Temple's bound for H₅⁴⁺ as a crossed bow tie

Nucleus 1 (charge 1) is at (0,0,0); nuclei 2,3 (charge 1) are at height z = 1.5, 1.25 from the z axis, at azimuths 0° and 180°; nuclei 4,5 (charge 1) are at height z = −1.5, 1.25 from the z axis, at azimuths 90° and 270°. They are held fixed. An electron in ℝ³, at distances r₁, …, r₅ from them, has H = −½Δ − 1/r₁ − … − 1/r₅ in atomic units. We enclose its ground energy E from a trial function's mean ⟨H⟩ and variance σ².

Bounds are rounded outwards (lower ones down, upper ones up), and gaps come from the printed numbers. Each basis's ⟨H⟩ and Eckart's numerator are rounded up, and ρ and Eckart's denominator down.

The point group D₂d makes the sites within {2–5} equivalent. The distances, which the sums use unrounded, are
site | to 1 | to 2 | to 3 | to 4 | to 5 | others' charge/distance, summed | ⟨H⟩ in its 1s orbital
1 | 0 | 1.95 | 1.95 | 1.95 | 1.95 | 2.05 | −2.43
2 | 1.95 | 0 | 2.5 | 3.48 | 3.48 | 1.49 | −1.94

The ground state has no node, so the group leaves it unchanged, and all trial functions below are invariant too. If ρ is at most the next level of that symmetry, then ⟨(H−E)(H−ρ)⟩ ≥ 0, so E ≥ ⟨H⟩ − σ²/(ρ − ⟨H⟩) once ⟨H⟩ < ρ. Birman–Schwinger with N Sturmian shells on each of the 5 sites and a bounded tail certifies these floors under the first three such levels:
N | lowest | second | third | time
2 | −2.99 | −2.61 | −1.88 | 40 ms
4 | −2.57 | −1.67 | −1.22 | 30 ms
6 | −2.55 | −1.56 | −1.18 | 40 ms
8 | −2.54 | −1.55 | −1.18 | 0.1 s
12 | −2.54 | −1.54 | −1.18 | 0.6 s
18 | −2.534 | −1.530 | −1.170 | 7.3 s
So take ρ = −1.53.

As a first trial function u, add up
2e^(−0.12r₁²) + 10e^(−0.6r₁²) + 5e^(−4r₁²);
2e^(−0.6rᵢ²) + 2e^(−4rᵢ²) for i = 2–5.
With T = −½Δ and V = T − H, normalized u has ⟨T⟩ = 0.525, ⟨V⟩ = 3.018, ‖Tu‖² = 0.968, 2⟨Tu,Vu⟩ = 4.796 and ⟨V²⟩ = 10.373. So ⟨H⟩ is in [−2.494, −2.493] and σ² = ‖Hu‖² − ⟨H⟩² ≈ 0.968 − 4.796 + 10.373 − 6.216, from unrounded integrals, is at most 0.331, which gives E ≥ −2.494 − 0.331/0.963 ≥ −2.84.

Now give each site Gaussians with exponents 0.03×2.5ʲ, j = 0–31 for s, 1–10 for p, 1–6 for d and 2–4 for f, and keep their combinations of that symmetry; the interval integrals take 8.0 s. Temple uses the Ritz vector, and Lehmann's bound is Temple's maximized over the basis, which grows in j or in angular momentum, whichever gives the smaller σ². The split is the percentage of σ² within 0.1 of a site, from 0.1 to 1, and beyond 1 (uncertified).
basis | size | ⟨H⟩ | σ² ≤ | split | Temple | Lehmann | its gap/(−E)
s, j≤3 | 8 | −2.471 | 0.501 | 36/54/10 | −3.01 | −2.91 | 17%
s, j≤6 | 14 | −2.525 | 0.292 | 81/17/2 | −2.82 | −2.75 | 8.9%
s, j≤10 | 22 | −2.5270 | 0.0716 | 73/17/10 | −2.599 | −2.591 | 2.5%
s, j≤15 | 32 | −2.5270 | 0.0246 | 23/49/28 | −2.552 | −2.551 | 0.95%
sp, j≤15 | 52 | −2.53187 | 0.00955 | 61/25/14 | −2.5415 | −2.5399 | 0.32%
sp, j≤20 | 62 | −2.53187 | 0.00453 | 17/53/30 | −2.5364 | −2.5355 | 0.14%
spd, j≤20 | 86 | −2.532477 | 0.000821 | 71/19/10 | −2.53330 | −2.53317 | 0.027%
spd, j≤25 | 96 | −2.532477 | 0.000349 | 32/45/23 | −2.53283 | −2.53270 | 0.0088%
spdf, j≤25 | 111 | −2.5324915 | 9.15×10⁻⁵ | 69/20/11 | −2.532583 | −2.532569 | 0.0031%
spdf, j≤31 | 123 | −2.5324915 | 3.86×10⁻⁵ | 26/47/27 | −2.532531 | −2.532518 | 0.0010%
In the last row Temple's bound is 3.86×10⁻⁵/1.00 ≈ 3.9×10⁻⁵ under ⟨H⟩, and beats the Sturmian floor −2.534.

Raising the top exponent from 7.3 to 286 divides σ² by 4.1 and lifts Temple's bound by 0.22, while the unrounded ⟨H⟩ moves by 0.002. A missing cusp costs variance in proportion to (charge × ψ)² at the site. The best ψ has |ψ| = 0.61 at {1} and |ψ| = 0.19 at {2–5}, which, counting every site, predicts shares of 72% and 28%; within 0.1 of the sites, the row s, j≤6 has 73% and 27%.

Leaving out some of the 123 functions moves the two unrounded bounds as follows:
left out | ⟨H⟩ rises by | Lehmann falls by
j>10 | 6.8×10⁻⁶ | 0.046
exponents up to 0.075 | 2.8×10⁻⁷ | 7.5×10⁻⁷
p | 0.00040 | 0.0030
d | 0.00035 | 0.0015
f | 1.4×10⁻⁵ | 0.00013
those on {1} | 0.039 | 0.0072
those on {2–5} | 0.018 | 0.019

The second level's floor from N = 2, −2.61, is under E itself and can't serve as ρ. With ρ = −1.67 from N = 4, Temple's last gap would be 4.5×10⁻⁵ in place of 3.9×10⁻⁵. Ignoring symmetry, ρ couldn't exceed the first excited level, about −1.997 (uncertified), which would widen the gap at least 1.8-fold. Lehmann's method with two levels under ρ = −1.17 gives E ≥ −2.532511. Its floor for the second level of this symmetry, with the second Ritz value, puts that level in [−1.528170, −1.528079], which is [1.00432, 1.00444] above E. By Eckart's inequality, at most (⟨H⟩ − E)/(ρ − E) ≤ 2.0×10⁻⁵/1.00 ≤ 2.0×10⁻⁵ of the last Ritz vector's squared norm lies outside the true state. Altogether −2.532511 ≤ E ≤ −2.5324915.